The anatomy of a DQG certificate for difluorine (F₂) at 2 Å, (10e, 10o)

The bond is stretched from 1.38 to 2 Å. H is the Coulomb Hamiltonian of 10 electrons in the 10 natural orbitals of a ¹Ag CASSCF/cc-pVDZ solution, with 4 inner orbitals (2 ag, 2 b₁u) kept full. This finite model is defined by its integrals in double precision, and its lower bounds say nothing about the continuum.

Orbitals (D2h labels; main atomic weights; outer means beyond the valence shells):
1 (b₂u), 2 (b₃u): π; F 2p 100%
3 (b₂g), 4 (b₃g): π*; F 2p 100%
5 (ag): σ; F 2p 100%
6 (b₁u): σ*; F 2p 100%
7 (ag), 8 (b₁g), 9 (au), 10 (b₁u): outer F dδ

The determinant Φ with occupations |2222200000⟩ lies at −198.5366 hartree. E is H's lowest singlet eigenvalue, in millihartree (mEh) from there, and −E will be called the correlation energy. Which spin and symmetry blocks of the D, Q and G conditions carry the lower bound, and which squares hold its slack?

Energy bounds are rounded outwards (lower ones down, upper ones up). The gaps and percentages that follow come from the printed numbers, except the channels' shares in Φ and Ψ, which are rounded to add up to 100%.

⟨H⟩ is linear in the one- and two-electron density matrices (the moments), so its minimum under conditions that every state obeys is a lower bound, here certified in interval arithmetic. The minimizing moments are called the optimum. With annihilators a, occupations n = a†a and their total N, ⟨B†B⟩ ≥ 0 for any linear combination B of monomials aa (D), a†a† (Q) or a†a (G). For aaa (T1) or a†aa (T2), the three-electron terms cancel in ⟨B†B + BB†⟩ ≥ 0. T2′ is ⟨B†B + CC†⟩ ≥ 0, where C is of type a†aa and B adds single annihilators to it. The moments are spin-invariant, and obey the sum rules ⟨X(N − 10)⟩ = ⟨XS_z⟩ = 0 for X = 1 or a†a. So the 10 electrons form 15 singlet and 30 triplet pairs, as do the 10 holes. The singlet operators are P(p,q) = (a_p↑a_q↓ + a_q↑a_p↓)/√2, P(p,p) = a_p↑a_p↓ and C(p,q) = (a†_p↑a_q↑ + a†_p↓a_q↓)/√2, and the triplets are represented by R(p,q) = a_p↑a_q↑ and M(p,q) = a†_p↑a_q↓. Each condition thus splits into a singlet and a triplet channel, which are matrices with a row for each operator.

Full CI (2,528 ¹Ag functions) gives a state Ψ with the leading weights |2222200000⟩ 0.701, |2222020000⟩ 0.293, |2220220000⟩ 0.00096, |2202220000⟩ 0.00096 and occupations 1.998, 1.998, 1.996, 1.996, 1.413, 0.592, 0.002, 0.002, 0.002, 0.002. Ψ proves E ≤ −249.6437 and is numerically exact, so a lower bound's gap to that is its own slack. DQG gives E ≥ −253.84 in 0.3 s, a gap of 4.1963 mEh, or 1.7% of the correlation energy.

The multipliers found write H − L = Σ w B†B, with L the bound and w ≥ 0 in mEh, up to the sum rules and the spin average. So in Φ the squares add up to −L = 253.84 mEh. These are the largest, with the leading terms of each normalized B (all such details are uncertified).
block | terms of B that annihilate Φ | its other terms | w | ⟨B†B⟩ in Φ | product
G singlet B₁u | 0.40 C(5,6) + 0.33 C(1,4) + 0.33 C(2,3) + … | 0.26 C(6,5) | 2685 | 0.066 | 177
Q singlet Ag | 0.81 P†(5,5) − 0.20 P†(3,3) − 0.20 P†(4,4) + … | 0.49 P†(6,6) + … | 83.1 | 0.24 | 19.9
Q singlet Ag | 0.51 P†(3,3) + 0.51 P†(4,4) + 0.44 P†(1,1) + … | 0.21 P†(6,6) + … | 301 | 0.047 | 14.1
G singlet B₃u | 0.50 C(3,10) + 0.50 C(4,9) + 0.50 C(1,8) + … | 0.02 C(9,4) + 0.02 C(10,3) − 0.02 C(7,2) + 0.02 C(8,1) | 3259 | 0.0022 | 7.17
That is 86% of the sum.

In Ψ they add up to the gap, and the bound would be exact if every B annihilated Ψ. These are the largest there.
block | terms of B that annihilate Φ | its other terms | w | ⟨B†B⟩ in Ψ | product
G triplet B₁u | 0.48 M(7,10) − 0.48 M(8,9) − 0.48 M(9,8) + … | −0.04 M(6,5) | 1463 | 0.00038 | 0.556
G triplet Ag | 0.40 M(5,5) − 0.38 M(9,9) − 0.38 M(10,10) + … | none above 0.01 | 591 | 0.00084 | 0.496
Q singlet Ag | 0.51 P†(3,3) + 0.51 P†(4,4) + 0.44 P†(1,1) + … | 0.21 P†(6,6) + … | 301 | 0.0010 | 0.301
D triplet B₂g | 0.50 R(3,7) + 0.50 R(4,8) + 0.50 R(1,9) + … | none above 0.01 | 5663 | 0.000054 | 0.306
That is 40% of the sum.

Each channel's share of those two sums, over all its squares before rounding, and the bound without it:
channel | rows | in Φ | in Ψ | E ≥ without it | factor on the gap
D singlet | 55 | 3% | 14% | −258.24 | ×2.05
D triplet | 45 | < 1% | 29% | −267.55 | ×4.27
Q singlet | 55 | 14% | 13% | −317.1 | ×16.1
Q triplet | 45 | < 1% | 2% | −254.42 | ×1.14
G singlet | 100 | 81% | 9% | −343.7 | ×22.4
G triplet | 100 | 2% | 33% | −260.70 | ×2.63

Without the G singlet, the optimum violates G, for example on orbitals 5 [σ] and 6 [σ*]. Take B₁ = a†₆↓a₅↓ and B₂ = a†₅↑a₆↑.
rounded mean of | Ψ | optimum
B₁†B₁ = n₅↓(1−n₆↓) = n₅↓ − n₅↓n₆↓ | 0.704 | 0.687
B₂†B₂ = (1−n₅↑)n₆↑ = n₆↑ − n₅↑n₆↑ | 0.294 | 0.281
B₁†B₂ = a†₅↓a₆↓a†₅↑a₆↑ = a†₅↑a†₅↓a₆↓a₆↑ | −0.455 | −0.446
For B = 2B₁ + 3B₂, the last column gives ⟨B†B⟩ = 4×0.687 + 9×0.281 − 12×0.446 = −0.075, against 0.002 in Ψ.

Without the Q singlet, the optimum violates Q, for example on orbitals 3 [π*] and 6 [σ*]. Take B₁ = a†₆↑a†₆↓ and B₂ = a†₃↑a†₃↓.
rounded mean of | Ψ | optimum
B₁†B₁ = (1−n₆↑)(1−n₆↓) = 1 − n₆↑ − n₆↓ + n₆↑n₆↓ | 0.704 | 0.316
B₂†B₂ = (1−n₃↑)(1−n₃↓) = 1 − n₃↑ − n₃↓ + n₃↑n₃↓ | 0.001 | −0.032
B₁†B₂ = a₆↓a₆↑a†₃↑a†₃↓ = a†₃↑a†₃↓a₆↓a₆↑ | −0.026 | −0.200
The last column's −0.032 for B₂ is already impossible, and the cross term makes it worse. For B = B₁ + 2B₂, ⟨B†B⟩ = 0.316 − 4×0.032 − 4×0.200 = −0.612, against 0.604 in Ψ.

Without the D triplet, the optimum violates D, for example on orbitals 1 [π], 4 [π*] and 8, 9 [outer F dδ]. Take B₁ = a₉↑a₁↑ and B₂ = a₈↑a₄↑.
rounded mean of | Ψ | optimum
B₁†B₁ = n₁↑n₉↑ | 0.0007 | 0.0003
B₂†B₂ = n₄↑n₈↑ | 0.0007 | 0.0003
B₁†B₂ = a†₁↑a†₉↑a₈↑a₄↑ | −0.0004 | −0.0007
In the last column the cross term's size exceeds the Cauchy–Schwarz limit √(0.0003×0.0003) = 0.0003. For B = B₁ + B₂, ⟨B†B⟩ = 0.0003 + 0.0003 − 2×0.0007 = −0.0008, against 0.0006 in Ψ.

Without the G triplet, the optimum violates G, for example on orbitals 5 [σ] and 6 [σ*]. Take B₁ = a†₆↑a₅↓ and B₂ = a†₅↑a₆↓.
rounded mean of | Ψ | optimum
B₁†B₁ = n₅↓(1−n₆↑) = n₅↓ − n₅↓n₆↑ | 0.7042 | 0.6923
B₂†B₂ = (1−n₅↑)n₆↓ = n₆↓ − n₅↑n₆↓ | 0.2937 | 0.2833
B₁†B₂ = a†₅↓a₆↑a†₅↑a₆↓ = −a†₅↑a†₅↓a₆↓a₆↑ | 0.4548 | 0.4450
For B = 2B₁ − 3B₂, the last column gives ⟨B†B⟩ = 4×0.6923 + 9×0.2833 − 12×0.4450 = −0.0211, against 0.0025 in Ψ.

Without the D singlet, the optimum violates D, for example on orbitals 5 [σ], 6 [σ*] and 8, 9 [outer F dδ]. Take B₁ = a₆↓a₅↑ and B₂ = a₉↓a₈↑.
rounded mean of | Ψ | optimum
B₁†B₁ = n₅↑n₆↓ | 0.002 | 0.008
B₂†B₂ = n₈↑n₉↓ | 0.000 | 0.001
B₁†B₂ = a†₅↑a†₆↓a₉↓a₈↑ | 0.000 | −0.012
In the last column the cross term's size exceeds the Cauchy–Schwarz limit √(0.008×0.001) = 0.003. For B = B₁ + B₂, ⟨B†B⟩ = 0.008 + 0.001 − 2×0.012 = −0.015, against 0.002 in Ψ.

Dropping a single symmetry block of G gives these lower bounds, and factors on the gap.
symmetry | rows | singlet | triplet
Ag | 14 | −253.85 (×1.00) | −254.51 (×1.16)
B₁g | 12 | −254.55 (×1.17) | −253.85 (×1.00)
B₂g | 12 | −282.2 (×7.76) | −255.15 (×1.31)
B₃g | 12 | −282.2 (×7.76) | −255.15 (×1.31)
Au | 12 | −254.55 (×1.17) | −253.84 (×1.00)
B₁u | 14 | −279.3 (×7.07) | −255.01 (×1.28)
B₂u | 12 | −287.0 (×8.90) | −255.07 (×1.29)
B₃u | 12 | −287.0 (×8.90) | −255.07 (×1.29)

Adding three-index channels to DQG, one at a time:
added | rows | E ≥ | gap closed | seconds
T1 doublet | 330 | −253.02 | 20% | 0.9
T1 quartet | 120 | −253.59 | 6.0% | 0.5
T2′ doublet | 1010 | −249.6993 | 99% | 3.4
T2′ quartet | 450 | −251.302 | 60% | 0.8
all four | 1910 | −249.6649 | 99.5% | 5.1